Positive operators on three qubits: is (A + B)² ≥ A²?

X, Y, Z are Pauli matrices, and a string is a product of them. Show that A and B are nonnegative, and decide whether (A + B)² ≥ A², as it would be for numbers.
  (a) A = 7 + 3Z₁X₂ − 4Z₁Z₃; B = 6 + 4X₁X₃ − X₁Z₃ − Z₁Z₃
  (b) A = 3 + Z₁X₂ − 2Z₁Z₃; B = 4 − X₁X₃ − 2X₁Z₃ − 2Z₁Z₃
  (c) A = 3 − 2Z₁X₂ + Z₁Z₃; B = 6 + 3X₁X₃ − 4X₁Z₃ + Z₁Z₃
  (d) A = 7 + 4Z₁X₂ + 2Z₁Z₃; B = 7 − 4X₁X₃ + 2X₁Z₃ + 2Z₁Z₃

Bounds are rounded outwards (lower ones down, upper ones up).

(a) A sum Σ aP of mutually anticommuting strings squares to Σ a², so it is at least −√(Σ a²). Splitting the terms into such groups,
  3Z₁X₂ − 4Z₁Z₃ ≥ −7 (term by term)
and A ≥ 0. Likewise
  4X₁X₃ − X₁Z₃ ≥ −√(16 + 1) = −√17
  −Z₁Z₃ ≥ −1
and B ≥ 5 − √17 ≥ 0.87. If A and B commuted, that would settle it. But AB − BA = 24iY₁X₂X₃ − 6iY₁X₂Z₃ + 8iY₁.

Anticommuting pairs drop out of the symmetric product: AB + BA = 92 − 6X₂Z₃ + 36Z₁X₂ + 32Y₁Y₃ − 62Z₁Z₃ + 56X₁X₃ − 14X₁Z₃, and B² = 54 + 8Y₁Y₃ + 48X₁X₃ − 12X₁Z₃ − 12Z₁Z₃. The question is whether M = (A + B)² − A² = AB + BA + B² = 146 + 2H is nonnegative, where H = −3X₂Z₃ + 18Z₁X₂ + 20Y₁Y₃ − 37Z₁Z₃ + 52X₁X₃ − 13X₁Z₃.

Take the state (unnormalized, with Z = 1 on ↑):
  4|↑↑↑⟩ − 7|↑↓↑⟩ − |↓↑↓⟩ − |↓↓↑⟩ + 6|↓↓↓⟩ on sites 1, 2 and 3, with ⟨X₁X₃⟩ = −92/103, ⟨X₁Z₃⟩ = 14/103, ⟨Y₁Y₃⟩ = 92/103, ⟨Z₁X₂⟩ = ⟨X₂Z₃⟩ = −44/103, ⟨Z₁Z₃⟩ = 101/103
This gives ⟨H⟩ = −3·(−44/103) + 18·(−44/103) + 20·(92/103) − 37·(101/103) + 52·(−92/103) − 13·(14/103) = −7523/103 ≤ −73.0388. Then ⟨M⟩ = 146 + 2·(−7523/103) = −8/103 ≤ −0.0776, so the inequality is false. M's least eigenvalue (uncertified) is about −0.556.

(b) Grouping the terms,
  Z₁X₂ − 2Z₁Z₃ ≥ −3 (term by term)
and A ≥ 0. Likewise
  −2X₁Z₃ − 2Z₁Z₃ ≥ −√(4 + 4) = −2√2
  −X₁X₃ ≥ −1
and B ≥ 3 − 2√2 ≥ 0.17. But AB − BA = −2iY₁X₂X₃ − 4iY₁X₂Z₃ + 8iY₁.

Now AB + BA = 32 − 4X₂Z₃ + 8Z₁X₂ − 4Y₁Y₃ − 28Z₁Z₃ − 6X₁X₃ − 12X₁Z₃, and B² = 25 − 4Y₁Y₃ − 8X₁X₃ − 16X₁Z₃ − 16Z₁Z₃. The question is whether M = AB + BA + B² = 57 + 2H is nonnegative, where H = −2X₂Z₃ + 4Z₁X₂ − 4Y₁Y₃ − 22Z₁Z₃ − 7X₁X₃ − 14X₁Z₃.

Take the state:
  4|↑↑↑⟩ − 5|↑↓↑⟩ + |↑↓↓⟩ + |↓↑↑⟩ + |↓↑↓⟩ − |↓↓↑⟩ − 4|↓↓↓⟩ on sites 1, 2 and 3, with ⟨X₁X₃⟩ = 46/61, ⟨X₁Z₃⟩ = 26/61, ⟨Y₁Y₃⟩ = −50/61, ⟨Z₁X₂⟩ = −30/61, ⟨Z₁Z₃⟩ = 55/61, ⟨X₂Z₃⟩ = −34/61
This gives ⟨H⟩ = −2·(−34/61) + 4·(−30/61) − 4·(−50/61) − 22·(55/61) − 7·(46/61) − 14·(26/61) = −1748/61 ≤ −28.6557. Then ⟨M⟩ = 57 + 2·(−1748/61) = −19/61 ≤ −0.3114, so the inequality is false. M's least eigenvalue is about −0.421.

(c) Grouping the terms,
  −2Z₁X₂ + Z₁Z₃ ≥ −3 (term by term)
and A ≥ 0. Likewise
  3X₁X₃ − 4X₁Z₃ ≥ −√(9 + 16) = −5
  Z₁Z₃ ≥ −1
and B ≥ 0. But AB − BA = −12iY₁X₂X₃ + 16iY₁X₂Z₃ − 8iY₁.

Now AB + BA = 38 − 4X₂Z₃ − 24Z₁X₂ − 6Y₁Y₃ + 18Z₁Z₃ + 18X₁X₃ − 24X₁Z₃, and B² = 62 − 6Y₁Y₃ + 36X₁X₃ − 48X₁Z₃ + 12Z₁Z₃. The question is whether M = AB + BA + B² = 100 + 2H is nonnegative, where H = −2X₂Z₃ − 12Z₁X₂ − 6Y₁Y₃ + 15Z₁Z₃ + 27X₁X₃ − 36X₁Z₃.

Take these blocks side by side:
  2|↑↑⟩ − 3|↑↓⟩ + 5|↓↑⟩ + |↓↓⟩ on sites 1 and 3, with ⟨Z₁⟩ = −1/3, ⟨Z₃⟩ = 19/39, ⟨X₁X₃⟩ = −2/3, ⟨X₁Z₃⟩ = 2/3, ⟨Y₁Y₃⟩ = −34/39, ⟨Z₁Z₃⟩ = −29/39
  |↑⟩ − |↓⟩ on site 2, with ⟨X₂⟩ = −1
A term's mean is the product of its parts' means in the blocks. This gives ⟨H⟩ = −2·(−1)·(19/39) − 12·(−1/3)·(−1) − 6·(−34/39) + 15·(−29/39) + 27·(−2/3) − 36·(2/3) = −1987/39 ≤ −50.9487. Then ⟨M⟩ = 100 + 2·(−1987/39) = −74/39 ≤ −1.8974, so the inequality is false. M's least eigenvalue is about −2.044.

(d) Grouping the terms,
  4Z₁X₂ + 2Z₁Z₃ ≥ −6 (term by term)
and A ≥ 1. Likewise
  −4X₁X₃ + 2X₁Z₃ ≥ −√(16 + 4) = −2√5
  2Z₁Z₃ ≥ −2
and B ≥ 5 − 2√5 ≥ 0.52. But AB − BA = −32iY₁X₂X₃ + 16iY₁X₂Z₃ + 8iY₁.

Now AB + BA = 106 + 16X₂Z₃ + 56Z₁X₂ + 16Y₁Y₃ + 56Z₁Z₃ − 56X₁X₃ + 28X₁Z₃, and B² = 73 + 16Y₁Y₃ − 56X₁X₃ + 28X₁Z₃ + 28Z₁Z₃. The question is whether M = AB + BA + B² = 179 + 4H is nonnegative, where H = 4X₂Z₃ + 14Z₁X₂ + 8Y₁Y₃ + 21Z₁Z₃ − 28X₁X₃ + 14X₁Z₃.

Take the state:
  |↑↑↓⟩ + |↑↓↑⟩ − 7|↑↓↓⟩ − 2|↓↑↑⟩ − 7|↓↓↑⟩ − |↓↓↓⟩ on sites 1, 2 and 3, with ⟨X₁X₃⟩ = 92/105, ⟨X₁Z₃⟩ = −4/15, ⟨Y₁Y₃⟩ = 32/35, ⟨Z₁X₂⟩ = −2/5, ⟨Z₁Z₃⟩ = −101/105, ⟨X₂Z₃⟩ = 2/5
This gives ⟨H⟩ = 4·(2/5) + 14·(−2/5) + 8·(32/35) + 21·(−101/105) − 28·(92/105) + 14·(−4/15) = −4741/105 ≤ −45.1523. Then ⟨M⟩ = 179 + 4·(−4741/105) = −169/105 ≤ −1.6095, so the inequality is false. M's least eigenvalue is about −1.808.